A moment hierarchy for spins 1/2 on a sawtooth ring of 10 triangles

All 20 sites have spin s = 1/2. H = Σ J Sᵢ·Sⱼ over 30 bonds:
J = 1 on the path 1–2–…–20, 1–3, 1–19, 1–20, 3–5, 5–7, 7–9, 9–11, 11–13, 13–15, 15–17, 17–19
It has 1,048,576 states and 20 site symmetries. Enclose its ground-state energy E₀.

Bounds are rounded outwards (lower ones down, upper ones up). Gaps and percentages come from the printed bounds.

Luttinger–Tisza. As a matrix, J + diag(μ) ⪰ 0 for μ = 2 on {1,3,5,7,9,11,13,15,17,19} and 1 on {2,4,6,8,10,12,14,16,18,20}. Then H + ½Σ μSᵢ² is a sum of squares, and E₀ ≥ −½Σ μ s(s+1) = −½(10×2×0.75 + 10×1×0.75) ≥ −11.2500. With s² instead, unentangled states have ⟨H⟩ ≥ −3.7500.

Or split H into solvable pieces and their symmetry images, and add up the minima. S(A) sums the spins on the sites A:
  0.5 S(1,2,3)² ≥ 0.5×(1/2)×(3/2) = 0.375 [10 images]
Subtract the squares' s(s+1) terms, 15×0.75 = 11.25. So E₀ ≥ 10×0.375 − 11.25 = −7.5. Luttinger–Tisza's optimum would make 0.5 S(1,2,3)² ≈ 0.00, below its minimum.

Singlets on 1–2, 3–4, 5–6, 7–8, 9–10, 11–12, 13–14, 15–16, 17–18, 19–20 give E₀ ≤ −10×0.75 = −7.5. That meets the pieces' bound, so E₀ = −7.5 exactly, which tests the numerical ladder.

Matrix-product states of spin 0 keeping 2 multiplets (0.3 s) certify E₀ ≤ −7.49999. From below, minimize ⟨H⟩ over moments that obey ⟨O†O⟩ ≥ 0 for O in a growing span of operators, and two commutator conditions that any ground state meets. Quadratics are Sᵢ·Sⱼ, Sᵢ×Sⱼ and the symmetric traceless tensors SᵢᵃSⱼᵇ. Gaps are relative to the best trial energy, −7.5000:
  the identity and the 20 spins, which is Luttinger–Tisza with the best μ (15 moments, <0.1 s): E₀ ≥ −11.2500, gap 50%
  + quadratics on the 30 bonds (90 moments, <0.1 s): E₀ ≥ −7.50001, gap <0.001%
  + quadratics on 70 pairs within distance 2 (324 moments, 0.2 s): no gain at this precision
  + quadratics on all 190 pairs (807 moments, 4 s): no gain at this precision
  + ⟨[H, Sᵢ·Sⱼ×Sₖ]⟩ = 0 (807 moments, 3 s): no gain at this precision
  + ⟨[O†, [H, O]]⟩ ≥ 0 (807 moments, 8 s): no gain at this precision
  + Sᵢ(Sⱼ·Sₖ) and Sᵢ·Sⱼ×Sₖ on connected sites (1500 moments, 12 s): no gain at this precision
Per site, the exact energy is −0.375.

The quadratics gain 3.74999 in reaching −7.50001. That bound barely changes without Sᵢ·Sⱼ, barely changes without Sᵢ×Sⱼ and barely changes without the tensors.

Uncertified mean ⟨Sᵢ·Sⱼ⟩ in the last relaxation (trial state in brackets), for 145 of the 190 pairs:
  distance 1: −0.373 (−0.375) on 20 pairs like 1–2, −0.003 (0.000) on 10 pairs like 1–3
  distance 2: 0.003 (0.000) on 20 pairs like 1–4, −0.003 (0.000) on 10 pairs like 1–5, −0.003 (0.000) on 10 pairs like 2–4
  distance 3: 0.003 (0.000) on 20 pairs like 1–6, −0.003 (0.000) on 10 pairs like 1–7
  distance 4: 0.003 (0.000) on 20 pairs like 1–8
  distance 5: 0.003 (0.000) on 20 pairs like 1–10
  distance 6: −0.003 (0.000) on 5 pairs like 2–12

With ⟨H⟩ at most the trial energy, quadratics and commutators certify that in any ground state ⟨Sᵢ·Sⱼ⟩, averaged over the 10 pairs like 1–3, is in [−0.03, 0.034], which leaves its sign open. Likewise S(S+1) ≤ 0.1, so the total spin is 0.